The three lowest ¹P° levels of C⁴⁺, with all forces screened at κ = 0.01

Two electrons move in continuous space around a fixed nucleus of charge 6. In atomic units,
H = p₁²/2 + p₂²/2 − 6exp(−0.01r₁)/r₁ − 6exp(−0.01r₂)/r₂ + exp(−0.01r₁₂)/r₁₂.
The ¹P° sector has L = 1, odd parity and symmetry in the positions of 1 and 2. Its continuum starts at E∞, the screened 1s energy of C⁵⁺. Enclose its lowest levels E₁ ≤ E₂ ≤ E₃, relative to the binding energies Bₖ = E∞ − Eₖ, taking the bound on E₄ from a homotopy.

Bounds and the final ranges are rounded outwards (lower ends down, upper ends up), but Ritz values along the path to the nearest. Gaps, shortfalls and margins come from the printed numbers, unless stated otherwise.

The start. Dropping exp(−0.01r₁₂)/r₁₂ leaves H(0), two electrons in −6exp(−0.01r)/r. Counting nodes in interval arithmetic gives −17.94007492 ≤ E∞ ≤ −17.94007491. Every other orbital lies above −4.5, and twice that exceeds E∞, so below E∞ one electron stays in 1s. Screening raises a level by between 0 and 0.06:
orbital | Coulomb | screened ≥ | Coulomb + 0.06
2p | −4.50000 | −4.44026 | −4.44000
3p | −2.00000 | −1.94067 | −1.94000
4p | −1.12500 | −1.06616 | −1.06500
5p | −0.72000 | −0.66181 | −0.66000
6p | −0.50000 | −0.44258 | −0.44000
7p | −0.36735 | −0.31083 | −0.30735
8p | −0.28125 | −0.22576 | −0.22125
9p | −0.22222 | −0.16787 | −0.16222
10p | −0.18000 | −0.12688 | −0.12000
Adding E∞, the lowest ¹P° levels of H(0) are at least −22.3804 (1s2p), −19.8808 (1s3p), −19.0063 (1s4p), −18.6019 (1s5p), −18.3827 (1s6p), −18.2510 (1s7p), −18.1659 (1s8p), −18.1080 (1s9p) and −18.0670 (1s10p).

The homotopy. H(t) = H(0) + t exp(−0.01r₁₂)/r₁₂ increases with t, so a lower bound on a level holds for all later t. Each step picks a t at which level j is still under the known bound ρ on level j + 1, and bounds level j by Temple's inequality, Eⱼ ≥ ⟨H⟩ − σ²/(ρ − ⟨H⟩), for a function of 165 terms with variance σ². It starts from H(0)'s level 7, and rounds each bound down:
t | known | ⟨H(t)⟩ | σ² | new
0.785 | E₇ ≥ −18.1659 | −18.16837 | 6.07e-6 | E₆ ≥ −18.1709
1 | E₆ ≥ −18.1709 | −18.23889 | 1.28e-5 | E₅ ≥ −18.2391
1 | E₅ ≥ −18.2391 | −18.37095 | 0.00255 | E₄ ≥ −18.3903
So the index falls from 7 to 4, and that level's Ritz value at t = 1 is −18.3902.

The lowest Ritz values along the path, in the homotopy's space of 165 terms:
t | E₁ | E₂ | E₃ | E₄ | E₅
0 | −22.3803 | −19.8807 | −19.0062 | −18.6019 | −18.3826
0.25 | −22.0028 | −19.7170 | −18.9157 | −18.5450 | −18.3440
0.5 | −21.6444 | −19.5608 | −18.8294 | −18.4908 | −18.3072
0.75 | −21.3049 | −19.4122 | −18.7472 | −18.4392 | −18.2721
1 | −20.9837 | −19.2712 | −18.6691 | −18.3902 | −18.2389

Temple and Lehmann. Take the bound on E₄ as ρ = −18.3903. No level lies between E₃ and ρ, so (H − E₃)(H + 18.3903) ≥ 0. Any ψ with ⟨H⟩ < −18.3903 and variance σ² then gives E₃ ≥ ⟨H⟩ − σ²/(−18.3903 − ⟨H⟩). Temple's bound uses the third Rayleigh–Ritz function, and Lehmann's the function that maximizes the right-hand side, among
ψ = [w₂P(Ω) + w₁P(Ω − 2)] exp(−6r₁ − 0.96r₂) + w₂P(Ω − 2) exp(−9r₁ − 9r₂) + (1 ↔ 2),
where wⱼ = xⱼ + iyⱼ, and each P(n) is any polynomial of degree n in r₁, r₂, r₁₂ (absent for n < 0). The table gives the Ritz upper bound, that function's variance, the two lower bounds, and the gap from Lehmann to Ritz.
Ω | terms | Ritz | σ² | Temple | Lehmann | gap/B₃ | seconds
1 | 4 | −1.23 | 113 | – | – | – | 0.06
2 | 12 | −18.60 | 0.0924 | −19.05 | −18.72 | 0.16 | 0.2
3 | 28 | −18.655 | 0.106 | −19.06 | −18.681 | 0.036 | 0.4
4 | 55 | −18.6677 | 0.0297 | −18.78 | −18.6733 | 0.0077 | 0.9
5 | 96 | −18.66900 | 0.00473 | −18.686 | −18.66964 | 8.8e-4 | 2
6 | 154 | −18.66908 | 8.51e-4 | −18.6722 | −18.66931 | 3.2e-4 | 5
Up to Ω = 1 the Ritz value exceeds −18.3903, so no lower bound is given. Interval arithmetic certifies −18.66931 ≤ E₃ ≤ −18.66908, and the upper bound gives the scale B₃ ≈ 0.7290.

A certificate of 10 terms:
ψ = (1 − 2.3r₂ + 1.4r₂² − 0.23r₂³) w₂ exp(−6r₁ − 0.96r₂) + (−0.0076 + 0.0034r₁₂) w₁ exp(−6r₁ − 0.96r₂) + (−0.15 − 3.9r₂ − 2.8r₁ + 1.2r₁₂) w₂ exp(−9r₁ − 9r₂) + (1 ↔ 2)
has ⟨H⟩ ≈ −18.5025 and σ² ≈ 0.0201. Subtracting 0.0201/0.1122 gives E₃ ≥ −18.682, which is 0.018 B₃ short of the upper bound. Refitting without each term in turn, with unrounded coefficients, multiplies the shortfall by 1.2, 1.4, 1.9, 3.0, 1.0, 1.0, 1.0, 1.1, 1.2, 1.0.

What mattered for E₃. With the space at Ω = 5 restricted in one way at a time, the unrounded bounds lie this far from the unrounded Ritz value at Ω = 6, in units of B₃:
restriction | terms | Ritz above | Lehmann below
full space | 96 | 1.1e-4 | 7.6e-4
without exp(−9r₁ − 9r₂) | 76 | 4.1e-4 | 0.0012
no r₁₂ in P | 41 | 0.0010 | 0.0010
even powers of r₁₂ in P | 60 | 4.0e-4 | 8.6e-4
P linear in r₁₂ | 68 | 1.4e-4 | 7.9e-4
P quadratic in r₁₂ | 84 | 1.1e-4 | 7.6e-4
only the factor w₂ | 76 | 1.4e-4 | 7.8e-4

Level 2. The lower bound on E₃, rounded down, now serves as ρ = −18.67, with
ψ = [w₂P(Ω) + w₁P(Ω − 2)] exp(−6r₁ − 2.2r₂) + w₂P(Ω − 2) exp(−9r₁ − 9r₂) + (1 ↔ 2).
Ω | terms | Ritz | σ² | Temple | Lehmann | gap/B₂ | seconds
1 | 4 | −18.9589 | 1.627 | −24.6 | −21.1 | 1.6 | 0.06
2 | 12 | −19.2482 | 0.292 | −19.76 | −19.42 | 0.13 | 0.2
3 | 28 | −19.26958 | 0.05063 | −19.355 | −19.292 | 0.017 | 0.4
4 | 55 | −19.27114 | 0.00416 | −19.2781 | −19.2739 | 0.0021 | 0.9
5 | 96 | −19.27121 | 4.53e-4 | −19.27197 | −19.27153 | 2.4e-4 | 2
6 | 154 | −19.271218 | 3.38e-5 | −19.271275 | −19.271247 | 2.2e-5 | 5
At Ω = 2, by the unrounded values, Lehmann gives up about 0.0069 in ⟨H⟩ to cut σ² from 0.292 to 0.101. So −19.271247 ≤ E₂ ≤ −19.271218, and the upper bound gives the scale B₂ ≈ 1.331.

A certificate of 9 terms:
ψ = (1 − 0.57r₂ + 0.26r₁₂ − 0.085r₁r₂ + 0.085r₁r₁₂ − 0.17r₁₂² − 0.2r₂³ − 0.14r₂²r₁₂ + 0.11r₂r₁₂²) w₂ exp(−6r₁ − 2.2r₂) + (1 ↔ 2)
has ⟨H⟩ ≈ −19.2681 and σ² ≈ 0.0359. Subtracting 0.0359/0.5981 gives E₂ ≥ −19.329, which is 0.043 B₂ short of the upper bound. Refitted without each term in turn, the shortfall grows by factors of 11, 3.3, 3.0, 1.2, 1.2, 2.4, 2.4, 1.2, 1.4.

Where the slack in E₂ is. By quadrature, each range of the larger distance holds these shares of the Ritz function's probability and variance:
max(r₁, r₂) | probability at Ω = 5 | σ² at Ω = 2 | σ² at Ω = 5
below 0.08 | < 0.1% | 5.2% | 9.5%
0.08 to 0.5 | 3.0% | 69.1% | 52.7%
0.5 to 3 | 68.1% | 22.2% | 32.2%
3 to 6 | 28.8% | 3.5% | 5.2%
above 6 | 0.1% | < 0.1% | 0.4%

Level 1. The lower bound on E₂, rounded down, now serves as ρ = −19.28, with
ψ = [w₂P(Ω) + w₁P(Ω − 2)] exp(−6r₁ − 4.2r₂) + w₂P(Ω − 2) exp(−9r₁ − 9r₂) + (1 ↔ 2).
Ω | terms | Ritz | σ² | Temple | Lehmann | gap/B₁ | seconds
0 | 1 | −19.472 | 18.1 | −114 | −114 | 31 | 0.04
1 | 4 | −20.752 | 3.39 | −23.1 | −21.75 | 0.33 | 0.06
2 | 12 | −20.957 | 0.904 | −21.50 | −21.020 | 0.021 | 0.2
3 | 28 | −20.9814 | 0.126 | −21.056 | −20.9866 | 0.0017 | 0.5
4 | 55 | −20.98351 | 0.0112 | −20.9901 | −20.98391 | 1.3e-4 | 0.9
5 | 96 | −20.983650 | 8.11e-4 | −20.98413 | −20.983686 | 1.2e-5 | 2
6 | 154 | −20.9836576 | 4.87e-5 | −20.983687 | −20.9836609 | 1.1e-6 | 5
At Ω = 2, by the unrounded values, Lehmann gives up about 0.033 in ⟨H⟩ to cut σ² from 0.904 to 0.156. So −20.9836609 ≤ E₁ ≤ −20.9836576, and the upper bound gives the scale B₁ ≈ 3.044.

A certificate of 8 terms:
ψ = (r₂ + 0.069r₁₂ − 0.27r₁r₂ + 0.23r₁r₁₂ + 0.52r₂³) w₂ exp(−6r₁ − 4.2r₂) + (0.21 − 0.22r₂) w₁ exp(−6r₁ − 4.2r₂) + (0.1) w₂ exp(−9r₁ − 9r₂) + (1 ↔ 2)
has ⟨H⟩ ≈ −20.9608 and σ² ≈ 0.134. Subtracting 0.134/1.6808 gives E₁ ≥ −21.041, which is 0.019 B₁ short of the upper bound. Refitted without each term in turn, the shortfall grows by factors of 22, 1.5, 2.0, 1.7, 5.5, 8.3, 3.2, 1.8.

Uncertified moments of three trial functions for E₁, where a cusp is the mean logarithmic slope of ψ at contact:
function | Ritz, Ω = 2 | Lehmann, Ω = 2 | Ritz, Ω = 6
⟨r₁⟩ = ⟨r₂⟩ | 0.6026 | 0.5669 | 0.6308
⟨r₁₂⟩ | 0.9777 | 0.9065 | 1.034
⟨1/r₁₂⟩ | 1.304 | 1.405 | 1.259
cusp in r₁ (Kato's value: −6) | −6.046 | −6.001 | −6.000

What the starting level buys:
start at t = 0 | steps in t | E₄ ≥ | margin over E₃'s upper bound, in B₃
E₄ ≥ −18.6019 | none | −18.6019 | 0.092
E₅ ≥ −18.3827 | 1 | −18.3932 | 0.38
E₆ ≥ −18.251 | 0.88, 1 | −18.3904 | 0.38
E₇ ≥ −18.1659 | 0.785, 1, 1 | −18.3903 | 0.38
E₈ ≥ −18.108 | 0.71, 1, 1, 1 | −18.3903 | 0.38
E₉ ≥ −18.067 | 0.65, 1, 1, 1, 1 | −18.3903 | 0.38

What follows. One unit of energy is about 27.211 eV, and the approximate values come from the lower ends. The last 2 columns show how far each lower bound falls short of the best upper one, divided by that level's scale.
k | Bₖ | ≈ Bₖ in eV | H(0) | Lehmann
1 | 3.0435826 to 3.0435860 | 82.8 | 0.46 | 1.1e-6
2 | 1.331143 to 1.331173 | 36.2 | 0.46 | 2.2e-5
3 | 0.72900 to 0.72924 | 19.8 | 0.46 | 3.2e-4
The fourth ¹P° level is bound by at most 0.46.